Spectral gap of a quantum graph with eight vertices and 16 wires

The wires are AB, AD, BF, BG, CF, EG, GH of length 1; AE, AH, BC, BH, CG, DE, FG, FH of length 2; BD of length 3. The Hamiltonian is −d²/dx², with ψ continuous and outgoing slopes that add up to zero at each vertex, so λ₁ = 0. Bound the gap λ₂. How far does it fall when a wire is cut at its midpoint?

Bounds are rounded outwards (lower ones down, upper ones up). Percentages and ratios come from the printed bounds.

No single cut disconnects the graph, so rearrangement compares it with a ring of the same length 26: λ₂ ≥ π²/169 ≥ 0.0584.

From above, take ψ linear on each wire, with A = 6, B = −2, C = −8, D = 11, E = 7, F = −7, G = −3, H = −3.

wire | ℓ | ∫ψ′² | ∫ψ | ∫ψ²
AB | 1 | 64 | 2 | 28/3
AD | 1 | 25 | 17/2 | 223/3
AE | 2 | 1/2 | 13 | 254/3
AH | 2 | 81/2 | 3 | 18
BC | 2 | 18 | −10 | 56
BD | 3 | 169/3 | 27/2 | 103
BF | 1 | 25 | −9/2 | 67/3
BG | 1 | 1 | −5/2 | 19/3
BH | 2 | 1/2 | −5 | 38/3
CF | 1 | 1 | −15/2 | 169/3
CG | 2 | 25/2 | −11 | 194/3
DE | 2 | 8 | 18 | 494/3
EG | 1 | 100 | 2 | 37/3
FG | 2 | 8 | −10 | 158/3
FH | 2 | 8 | −10 | 158/3
GH | 1 | 0 | −3 | 9
all | 26 | 1105/3 | −7/2 | 799

With its mean removed, λ₂ ≤ (1105/3)/(799 − (−7/2)²/26) = 114920/249141 ≤ 0.4613.

On all such functions, ∫ψ′² − 0.45∫ψ² has the diagonal (2.1, 2.833, 1.25, 0.9333, 1.25, 2.1, 2.95, 1.45) and the off-diagonals −1.075 for ℓ = 1, −0.65 for ℓ = 2 and −0.5583 for ℓ = 3. Of its pivots 2.10, 2.28, 1.06, −0.249, 6.52, 0.698, 1.97, 0.636, one is negative, so these functions' gap exceeds 0.45. The rest of a general ψ vanishes at the vertices, adds its energy without a cross term, and costs at least π²/9. By Cauchy–Schwarz, 1/λ₂ ≤ 1/0.45 + 9/π², so λ₂ ≥ 0.3190. Dividing the wires into equal elements, the same two arguments give:

length | nodes | lower | upper | width/upper | time
1 | 18 | 0.398 | 0.416 | 4.3% | 2 ms
1/2 | 44 | 0.4007 | 0.4050 | 1.1% | 2 ms
1/4 | 96 | 0.4013 | 0.4024 | 0.27% | 7 ms
1/8 | 200 | 0.40148 | 0.40175 | 0.067% | 30 ms

On a wire of length ℓ, a solution of energy k² is fixed by its end values, which allows an exact count. The number of levels below k² is Σ⌊kℓ/π⌋ plus the number of negative Gaussian pivots of the vertex matrix with diagonal Σ cot kℓ and off-diagonals −1/sin kℓ.

Here every kℓ is below π, so only the pivots count.

k | pivots, A to H | count
0.63366 | 3.35, 3.51, 1.67, −0.751, 6.46, 1.13, 2.50, 0.0013 | 1
0.63367 | 3.35, 3.51, 1.67, −0.751, 6.46, 1.13, 2.50, −0.00060 | 2

The count alone gives 0.401524 ≤ λ₂ ≤ 0.401538, and its lower bound is 6.9 times the first one.

A cut only removes a constraint, so it cannot raise λ₂. The same count is repeated for each wire.

cut | trial ψ at its vertices | new λ₂ ≥ | new λ₂ ≤ | change of midpoint
BD | −2, 11 | 0.28474 | 0.28475 | −29%
EG | 7, −3 | 0.21684 | 0.21685 | −46%
AH | 6, −3 | 0.31559 | 0.31560 | −21%
AB | 6, −2 | 0.28805 | 0.28806 | −28%
BC | −2, −8 | 0.34901 | 0.34902 | −13%
AD | 6, 11 | 0.29346 | 0.29347 | −27%
BF | −2, −7 | 0.33921 | 0.33922 | −16%
CG | −8, −3 | 0.35937 | 0.35938 | −10%
DE | 11, 7 | 0.35018 | 0.35019 | −13%
FG | −7, −3 | 0.38278 | 0.38279 | −4.7%
FH | −7, −3 | 0.38057 | 0.38058 | −5.2%
AE | 6, 7 | 0.40036 | 0.40037 | −0.29%
BG | −2, −3 | 0.39748 | 0.39749 | −1.0%
BH | −2, −3 | 0.39731 | 0.39732 | −1.0%
CF | −8, −7 | 0.38984 | 0.38985 | −2.9%
GH | −3, −3 | 0.39990 | 0.39991 | −0.40%

Among these, the largest fall is 46%, for EG.